The three lowest ³D° levels of He, with all forces screened at κ = 0.015

Two electrons move in continuous space around a fixed nucleus of charge 2. In atomic units,
H = p₁²/2 + p₂²/2 − 2exp(−0.015r₁)/r₁ − 2exp(−0.015r₂)/r₂ + exp(−0.015r₁₂)/r₁₂.
The ³D° sector has L = 2, odd parity and antisymmetry in the positions of 1 and 2. It has no s orbitals, so its continuum starts at E∞, the screened 2p energy of He⁺. Enclose its lowest levels E₁ ≤ E₂ ≤ E₃, relative to the binding energies Bₖ = E∞ − Eₖ, taking the bound on E₄ from a homotopy.

Bounds and the final ranges are rounded outwards (lower ends down, upper ends up), but Ritz values along the path to the nearest. Gaps, shortfalls and margins come from the printed numbers, unless stated otherwise.

The start. Dropping exp(−0.015r₁₂)/r₁₂ leaves H(0), two electrons in −2exp(−0.015r)/r. Counting nodes in interval arithmetic gives −0.4705543502 ≤ E∞ ≤ −0.4705543501. Every other orbital with l ≥ 1 lies above −0.20, and twice that exceeds E∞, so below E∞ one electron stays in 2p. Screening raises a level by between 0 and 0.03:
orbital | Coulomb | screened ≥ | Coulomb + 0.03
3d | −0.2222222 | −0.1933713 | −0.1922222
4d | −0.1250000 | −0.0972367 | −0.0950000
5d | −0.0800000 | −0.0535609 | −0.0500000
6d | −0.0555556 | −0.0306351 | −0.0255556
7d | −0.0408163 | −0.0175691 | −0.0108163
8d | −0.0312500 | −0.0097944 | −0.0012500
9d | −0.0246914 | −0.0051101 | 0.0053086
10d | −0.0200000 | −0.0023453 | 0.0100000
11d | −0.0165289 | −0.0008250 | 0.0134711
Adding E∞, the lowest ³D° levels of H(0) are at least −0.663926 (2p3d), −0.567792 (2p4d), −0.524116 (2p5d), −0.501190 (2p6d), −0.488124 (2p7d), −0.480349 (2p8d), −0.475665 (2p9d), −0.472900 (2p10d) and −0.471380 (2p11d).

The homotopy. H(t) = H(0) + t exp(−0.015r₁₂)/r₁₂ increases with t, so a lower bound on a level holds for all later t. Each step picks a t at which level j is still under the known bound ρ on level j + 1, and bounds level j by Temple's inequality, Eⱼ ≥ ⟨H⟩ − σ²/(ρ − ⟨H⟩), for a function of 165 terms with variance σ². It starts from H(0)'s level 9, and rounds each bound down:
t | known | ⟨H(t)⟩ | σ² | new
0.29 | E₉ ≥ −0.47138 | −0.4714530 | 5.97e-9 | E₈ ≥ −0.471535
0.535 | E₈ ≥ −0.471535 | −0.4716353 | 1.02e-8 | E₇ ≥ −0.471737
0.765 | E₇ ≥ −0.471737 | −0.4718289 | 8.63e-9 | E₆ ≥ −0.471923
0.985 | E₆ ≥ −0.471923 | −0.4719956 | 5.76e-9 | E₅ ≥ −0.472075
1 | E₅ ≥ −0.472075 | −0.4743498 | 1.27e-8 | E₄ ≥ −0.474356
So the index falls from 9 to 4, and that level's Ritz value at t = 1 is −0.474351.

The lowest Ritz values along the path, in the homotopy's space of 165 terms:
t | E₁ | E₂ | E₃ | E₄ | E₅
0 | −0.663924 | −0.567790 | −0.524115 | −0.501189 | −0.488123
0.25 | −0.618209 | −0.543360 | −0.509645 | −0.492156 | −0.482361
0.5 | −0.578207 | −0.522179 | −0.497314 | −0.484637 | −0.477718
0.75 | −0.544044 | −0.504424 | −0.487223 | −0.478685 | −0.474221
1 | −0.515890 | −0.490258 | −0.479465 | −0.474351 | −0.471888

Temple and Lehmann. Take the bound on E₄ as ρ = −0.474356. No level lies between E₃ and ρ, so (H − E₃)(H + 0.474356) ≥ 0. Any ψ with ⟨H⟩ < −0.474356 and variance σ² then gives E₃ ≥ ⟨H⟩ − σ²/(−0.474356 − ⟨H⟩). Temple's bound uses the third Rayleigh–Ritz function, and Lehmann's the function that maximizes the right-hand side, among
ψ = [Aw₂P(Ω) + Aw₁P(Ω − 2)] exp(−r₁ − 0.15r₂) + Aw₂P(Ω − 2) exp(−1.5r₁ − 1.5r₂) − (1 ↔ 2),
where wⱼ = xⱼ + iyⱼ, A = w₁z₂ − z₁w₂, and each P(n) is any polynomial of degree n in r₁, r₂, r₁₂ (absent for n < 0). The table gives the Ritz upper bound, that function's variance, the two lower bounds, and the gap from Lehmann to Ritz.
Ω | terms | Ritz | σ² | Temple | Lehmann | gap/B₃ | seconds
1 | 4 | −0.1556 | 0.0238 | – | – | – | 0.1
2 | 12 | −0.4777 | 3.60e-5 | −0.489 | −0.4813 | 0.40 | 0.4
3 | 28 | −0.47872 | 8.26e-5 | −0.498 | −0.47964 | 0.10 | 0.8
4 | 55 | −0.47922 | 9.27e-5 | −0.499 | −0.47951 | 0.033 | 1
5 | 96 | −0.479405 | 4.98e-5 | −0.4893 | −0.479488 | 0.0093 | 2
6 | 154 | −0.479452 | 1.67e-5 | −0.4828 | −0.479477 | 0.0028 | 4
Up to Ω = 1 the Ritz value exceeds −0.474356, so no lower bound is given. Interval arithmetic certifies −0.479477 ≤ E₃ ≤ −0.479452, and the upper bound gives the scale B₃ ≈ 0.008898.

A certificate of 10 terms:
ψ = (1 − 0.307r₂ − 0.0121r₁₂ + 0.0232r₂² + 0.00115r₂r₁₂ + 0.0000825r₁r₁₂ − 0.000469r₂³ − 0.000024r₂²r₁₂ − 0.00000322r₁r₂r₁₂) Aw₂ exp(−r₁ − 0.15r₂) + (−1.22r₂) Aw₂ exp(−1.5r₁ − 1.5r₂) − (1 ↔ 2)
has ⟨H⟩ ≈ −0.476375 and σ² ≈ 6.63e-6. Subtracting 6.63e-6/0.002019 gives E₃ ≥ −0.47966, which is 0.023 B₃ short of the upper bound. Refitting without each term in turn, with unrounded coefficients, multiplies the shortfall by 1.4, 2.3, 1.2, 4.1, 1.3, 1.0, 7.4, 1.4, 1.1, 1.0.

Uncertified moments of three trial functions for E₃, where a cusp is the mean logarithmic slope of ψ/A at contact:
function | Ritz, Ω = 2 | Lehmann, Ω = 2 | Ritz, Ω = 6
⟨r₁⟩ = ⟨r₂⟩ | 25.27 | 24.85 | 19.08
⟨r₁₂⟩ | 48.12 | 47.27 | 35.78
⟨1/r₁₂⟩ | 0.02431 | 0.02275 | 0.03787
cusp in r₁ (Kato's value: −1) | −0.9999 | −0.9998 | −1.001

Level 2. The lower bound on E₃, rounded down, now serves as ρ = −0.4795, with
ψ = [Aw₂P(Ω) + Aw₁P(Ω − 2)] exp(−r₁ − 0.33r₂) + Aw₂P(Ω − 2) exp(−1.5r₁ − 1.5r₂) − (1 ↔ 2).
Ω | terms | Ritz | σ² | Temple | Lehmann | gap/B₂ | seconds
1 | 4 | −0.4848 | 9.59e-4 | −0.67 | −0.518 | 1.7 | 0.08
2 | 12 | −0.4895 | 1.33e-4 | −0.503 | −0.4986 | 0.46 | 0.3
3 | 28 | −0.4901 | 3.42e-5 | −0.4934 | −0.4916 | 0.076 | 0.6
4 | 55 | −0.49025 | 4.10e-6 | −0.49064 | −0.49044 | 0.0096 | 1
5 | 96 | −0.490257 | 5.31e-7 | −0.490307 | −0.490275 | 9.1e-4 | 3
6 | 154 | −0.4902580 | 3.02e-8 | −0.4902609 | −0.4902591 | 5.6e-5 | 7
So −0.4902591 ≤ E₂ ≤ −0.4902580, and the upper bound gives the scale B₂ ≈ 0.01970.

A certificate of 9 terms:
ψ = (1 − 0.2r₂ + 0.11r₁₂ + 0.025r₂² − 0.0022r₁r₂ − 0.014r₂r₁₂ + 0.0022r₁r₁₂ − 0.0013r₂³ + 0.00038r₂²r₁₂) Aw₂ exp(−r₁ − 0.33r₂) − (1 ↔ 2)
has ⟨H⟩ ≈ −0.48996 and σ² ≈ 3.67e-5. Subtracting 3.67e-5/0.01046 gives E₂ ≥ −0.4935, which is 0.16 B₂ short of the upper bound. Refitted without each term in turn, the shortfall grows by factors of 2.7, 1.8, 2.0, 2.0, 1.1, 1.7, 1.1, 3.2, 1.3.

Where the slack in E₂ is. By quadrature, each range of the larger distance holds these shares of the Ritz function's probability and variance:
max(r₁, r₂) | probability at Ω = 5 | σ² at Ω = 2 | σ² at Ω = 5
below 1 | < 0.1% | 3.0% | 19.5%
1 to 5 | 3.3% | 58.0% | 55.3%
5 to 20 | 39.7% | 29.9% | 17.1%
20 to 50 | 57.0% | 9.1% | 7.7%
above 50 | < 0.1% | < 0.1% | 0.4%

Level 1. The lower bound on E₂, rounded down, now serves as ρ = −0.4903, with
ψ = [Aw₂P(Ω) + Aw₁P(Ω − 2)] exp(−r₁ − 0.56r₂) + Aw₂P(Ω − 2) exp(−1.5r₁ − 1.5r₂) − (1 ↔ 2).
Ω | terms | Ritz | σ² | Temple | Lehmann | gap/B₁ | seconds
0 | 1 | −0.4945 | 0.00456 | −1.6 | −1.6 | 24 | 0.07
1 | 4 | −0.5122 | 6.07e-4 | −0.540 | −0.532 | 0.44 | 0.1
2 | 12 | −0.5153 | 1.58e-4 | −0.5217 | −0.5165 | 0.026 | 0.5
3 | 28 | −0.51582 | 3.10e-5 | −0.5171 | −0.51595 | 0.0029 | 0.8
4 | 55 | −0.515883 | 4.38e-6 | −0.51606 | −0.515895 | 2.6e-4 | 2
5 | 96 | −0.51588921 | 4.46e-7 | −0.515907 | −0.51589006 | 1.9e-5 | 3
6 | 154 | −0.515889656 | 3.94e-8 | −0.5158912 | −0.515889721 | 1.4e-6 | 7
At Ω = 2, by the unrounded values, Lehmann gives up about 5.4e-4 in ⟨H⟩ to cut σ² from 1.58e-4 to 4.05e-5. So −0.515889721 ≤ E₁ ≤ −0.515889656, and the upper bound gives the scale B₁ ≈ 0.04534.

A certificate of 8 terms:
ψ = (1 + 0.17r₂ + 0.17r₁₂ − 0.037r₁r₂ − 0.0058r₂r₁₂ + 0.035r₁r₁₂ + 0.0043r₂³) Aw₂ exp(−r₁ − 0.56r₂) + (0.48r₁) Aw₂ exp(−1.5r₁ − 1.5r₂) − (1 ↔ 2)
has ⟨H⟩ ≈ −0.515550 and σ² ≈ 1.90e-5. Subtracting 1.90e-5/0.02525 gives E₁ ≥ −0.51631, which is 0.0093 B₁ short of the upper bound. Refitted without each term in turn, the shortfall grows by factors of 9.2, 3.1, 5.4, 6.7, 1.3, 6.5, 16, 1.2.

What mattered for E₁. With the space at Ω = 5 restricted in one way at a time, the unrounded bounds lie this far from the unrounded Ritz value at Ω = 6, in units of B₁:
restriction | terms | Ritz above | Lehmann below
full space | 96 | 9.7e-6 | 8.9e-6
without exp(−1.5r₁ − 1.5r₂) | 76 | 2.8e-5 | 5.0e-5
no r₁₂ in P | 41 | 0.021 | 0.13
even powers of r₁₂ in P | 60 | 5.0e-4 | 0.028
P linear in r₁₂ | 68 | 3.3e-5 | 0.0011
P quadratic in r₁₂ | 84 | 9.9e-6 | 2.4e-5
only the factor Aw₂ | 76 | 1.4e-5 | 3.2e-5

What the starting level buys:
start at t = 0 | steps in t | E₄ ≥ | margin over E₃'s upper bound, in B₃
E₄ ≥ −0.50119 | none | −0.50119 | too low
E₅ ≥ −0.488124 | 0.37 | −0.488643 | too low
E₆ ≥ −0.480349 | 0.34, 0.645 | −0.481188 | too low
E₇ ≥ −0.475665 | 0.32, 0.605, 0.865 | −0.476613 | 0.32
E₈ ≥ −0.4729 | 0.305, 0.57, 0.815, 1 | −0.474367 | 0.57
E₉ ≥ −0.47138 | 0.29, 0.535, 0.765, 0.985, 1 | −0.474356 | 0.57

What follows. One unit of energy is about 27.211 eV, and the approximate values come from the lower ends. The last 2 columns show how far each lower bound falls short of the best upper one, divided by that level's scale.
k | Bₖ | ≈ Bₖ in eV | H(0) | Lehmann
1 | 0.045335305 to 0.045335371 | 1.23 | 3.3 | 1.4e-6
2 | 0.0197036 to 0.0197048 | 0.536 | 3.9 | 5.6e-5
3 | 0.008897 to 0.008923 | 0.242 | 5.0 | 0.0028
The fourth ³D° level is bound by at most 0.0039.